Consistent marginals for a spin-½ chain with XIX and ZZZ terms

Each site n ∈ ℤ has a spin ½, with Pauli matrices Xₙ, Yₙ, Zₙ, and

H = Σₙ [−XₙXₙ₊₂ − 0.25 ZₙZₙ₊₁Zₙ₊₂].

Bound the ground-state energy per site, e, by requiring a cluster's density matrix to look translation invariant.

Gaps and percentages come from the printed, rounded numbers, unless stated otherwise.

On sites 1…7, sharing each term equally among its copies gives

K = −(1/5) (X₁X₃ + X₂X₄ + X₃X₅ + X₄X₆ + X₅X₇) − (1/20) (Z₁Z₂Z₃ + Z₂Z₃Z₄ + Z₃Z₄Z₅ + Z₄Z₅Z₆ + Z₅Z₆Z₇),

whose translates add up to H. The sectors of K begin at −1.012581 for even parity of the number of steps down from all spins up and −1.012581 for odd. So e ≥ −1.01259 (bounds are verified and rounded outwards). Averaged over translations, the true state has the same reduced density matrix (marginal) on sites 1…6 and on 2…7, and minimizing ⟨K⟩ under that condition raises the bound to −1.00834. To see what matters, each row below requires one more operator to have the same mean on all its copies in the cluster. Each was picked for its gain and simplicity, from up to 13 tried at that step.

operator | copies' means in the previous optimal density matrix | e ≥ | part of the full gain so far | lost if only this row is dropped (from unrounded values)
XₙXₙ₊₂ | 0.993, 0.985, 0.976, 0.985, 0.993 | −1.01020 | 56% | 34%
XₙXₙ₊₄ | 0.983, 0.989, 0.983 | −1.00917 | 80% | under 0.1%
ZₙZₙ₊₂Zₙ₊₄ | 0.08, 1.00, 0.08 | −1.00869 | 92% | 9%
YₙZₙ₊₁Yₙ₊₂ | −0.060, −0.078, −0.077, −0.078, −0.060 | −1.00851 | 96% | 5%
XₙXₙ₊₁Xₙ₊₃Xₙ₊₄ | 0.992, 0.996, 0.992 | −1.00838 | 99% | 3%

The multipliers of these conditions add terms that cancel between translates. Rounded, they give the certificate

K′ = 0.05 X₁X₃ − 0.257 X₂X₄ − 0.605 X₃X₅ − 0.253 X₄X₆ + 0.065 X₅X₇ − 0.05 Z₁Z₂Z₃ − 0.05 Z₂Z₃Z₄ − 0.05 Z₃Z₄Z₅ − 0.05 Z₄Z₅Z₆ − 0.05 Z₅Z₆Z₇ − 0.034 X₁X₅ + 0.087 X₂X₆ − 0.053 X₃X₇ + 0.01 Y₁Z₂Y₃ − 0.018 Y₃Z₄Y₅ − 0.002 Y₄Z₅Y₆ + 0.01 Y₅Z₆Y₇ − 0.07 X₁X₂X₄X₅ + 0.135 X₂X₃X₅X₆ − 0.065 X₃X₄X₆X₇.

The multiplier of ZₙZₙ₊₂Zₙ₊₄ rounds to zero. The sectors of K′ begin at −1.008783 for even parity and −1.008783 for odd. So e ≥ −1.00879. The last row's −1.00838 uses the multipliers before rounding, and the full −1.00834 uses all the conditions, in separate certificates.

Matrix-product states of bond dimension χ give e ≤ −1.0039 (χ = 2), −1.00783 (χ = 4) and −1.00784 (χ = 8 to 32). The best product state found has −1.00000, so the correlation energy is about 0.00784. The table's three lower bounds impose no condition, equal means for the terms of H, and equal marginals. The gap from the third to −1.00784 is given relative to the correlation energy.

cluster | states | no condition | terms of H | marginals | gap | time
1, 2, 3 | 8 | −1.25 | −1.25 | −1.25 | 31× | 0.02 s
1…4 | 16 | −1.031 | −1.031 | −1.031 | 295% | 0.02 s
1…5 | 32 | −1.0176 | −1.0176 | −1.0176 | 124% | 0.03 s
1…6 | 64 | −1.023 | −1.0176 | −1.0176 | 124% | 0.05 s
1…7 | 128 | −1.01259 | −1.0094 | −1.00834 | 6.4% | 0.6 s

Hence −1.00834 ≤ e ≤ −1.00784. The lower bound comes from the marginals on sites 1…7, by a separate certificate that is not printed. On sites 1…7, operators outside H close 68% of the gap left at −1.0094.

uncertified mean | optimum on 7 spins | trial state
XₙXₙ₊₂ | 0.991 | 0.992
ZₙZₙ₊₁Zₙ₊₂ | 0.069 | 0.063
XₙXₙ₊₄ | 0.987 | 0.988
ZₙZₙ₊₂Zₙ₊₄ | 0.002 | 0.001
YₙZₙ₊₁Yₙ₊₂ | −0.068 | −0.062
XₙXₙ₊₁Xₙ₊₃Xₙ₊₄ | 0.996 | 0.996

The optimum has entropy 2.02 bits on sites 1…7 but 2.04 on 1…6, a drop that no translation-invariant state can have.

With coefficient g on O = ZₙZₙ₊₁Zₙ₊₂, equal marginals within sites 1…6 and freshly optimized trial states with χ ≤ 16 give:

g | e ≥ | e ≤ | product state | gap | ⟨O⟩ at the optimum | in the trial state
−0.125 | −1.0042 | −1.0019 | −1.0000 | 121% | 0.068 | 0.031
−0.25 | −1.0176 | −1.00784 | −1.00000 | 124% | 0.148 | 0.063
−0.375 | −1.042 | −1.017 | −1.000 | 147% | 0.238 | 0.096
−0.5 | −1.078 | −1.031 | −1.000 | 152% | 0.333 | 0.130
−0.75 | −1.185 | −1.073 | −1.000 | 153% | 0.518 | 0.208